A one-dimensional atom ABC with contact forces

The real line holds one particle A of mass 5 and charge −1, one particle B of mass 4 and charge −1 and a fixed centre C of charge 4. H = Σpᵢ²/2mᵢ + Σgᵢⱼδ(xᵢ − xⱼ) over three pairs (ħ = 1), with the charges' products g(AB) = 1, g(AC) = −4 and g(BC) = −4. Is ABC stable, and where is the bottom E of its spectrum?

Decimal bounds, including those on the margin of stability, are rounded outwards (lower ones down, upper ones up). Percentages come from the printed bounds.

A pair of reduced mass μ has the cusp exp(−κ|x|), with κ = −μg: κ(AB) = −1 × 20/9 = −20/9, κ(AC) = 4 × 5 = 20 and κ(BC) = 4 × 4 = 16. So AC is bound at −½ × 20 × 4 = −40 and BC is bound at −½ × 16 × 4 = −32.

Share each particle's kinetic energy equally among its attractive pairs (one for A, one for B), which then have reduced masses μ(AC) = 5 and μ(BC) = 4. Dropping the AB repulsion leaves E ≥ −Σμg²/2 = −72.

Barta: E is at least the least Hψ/ψ of any positive ψ. The product ψ of the three cusps cancels every δ, and decays in each gap at the rate a = Σκ of the pairs spanning it. With vᵢ = −∂ᵢ ln ψ/mᵢ, the three orderings up to reflection have
ordering | a | v | Hψ/ψ = −Σ½mv² | probability
ABC | 160/9, 36 | −32/9, −41/9, 0 | −2560/81 − 3362/81 = −658/9 | 31/152
ACB | 160/9, 124/9 | −32/9, 0, 31/9 | −2560/81 − 1922/81 = −166/3 | 81/152
BAC | 124/9, 36 | −31/9, −40/9, 0 | −1922/81 − 4000/81 = −658/9 | 5/19
The least value, in ABC and BAC, proves E ≥ −658/9 ≥ −73.1112. The probabilities go as 1/Πa, and averaging gives E ≤ −10882/171 ≤ −63.6374.

The v need not be a gradient. Squaring ∂ᵢ + mᵢvᵢ proves E ≥ −max Σ½mv² whenever the separation speeds of two neighbours, before and after their exchange, add up to at least −2g: −2 for AB, 8 for AC and 8 for BC. The centre C keeps v = 0. The optimum rounds to this, with v reversed and negated in mirror images.
ordering | v | Σ½mv²
ABC | −3.29, −4.3, 0 | 64.04025
ACB | −3.82, 0, 3.7 | 63.861
BAC | −3.19, −4.18, 0 | 64.0332
In ACB, for instance, AC has 3.82 + 4.18 = 8 with CAB and CB has 3.7 + 4.3 = 8 with ABC. Hence E ≥ −64.04025.

For an upper bound, let the rate in a gap depend freely on the two groups that it separates: a = 18.3 for A–BC, 14.2 for B–AC and 35.3 for C–AB.
ordering | probability, rounded to sum to 1 | v | Σ½mv² | contacts Σga
ABC | 0.2094 | −3.66, −4.25, 0 | 69.61 | 18.3 − 141.2 = −122.9
ACB | 0.5207 | −3.66, 0, 3.55 | 58.69 | −73.2 − 56.8 = −130
BAC | 0.2699 | −3.55, −4.22, 0 | 69.73 | 14.2 − 141.2 = −127
The unrounded entries give E ≤ −63.7445, and sums of 3, 8 and 24 such functions give −63.7716, −63.8147 and −63.8234 (0.60 s).

Against E ≤ −63.8234, relative gaps are 13% for shared kinetic energy, 15% for Barta and 0.20% for the unrounded v, whose bound is −63.9490 (8 ms). Dropping the AB repulsion lowers that to −72.000. Uncertified, the optimum's multipliers (and the trial state) give probability 0.498 (0.512) to ACB, 0.283 (0.275) to BAC and 0.219 (0.213) to ABC, while ⟨δ⟩ is 7.21 (7.48) for AB, 19.03 (19.04) for AC and 14.75 (14.74) for BC.

Thresholds are −40 for B + AC, −32 for A + BC and 0 for C + AB. So ABC is stable, by at least 23.8234 and at most 23.9490, against B + AC.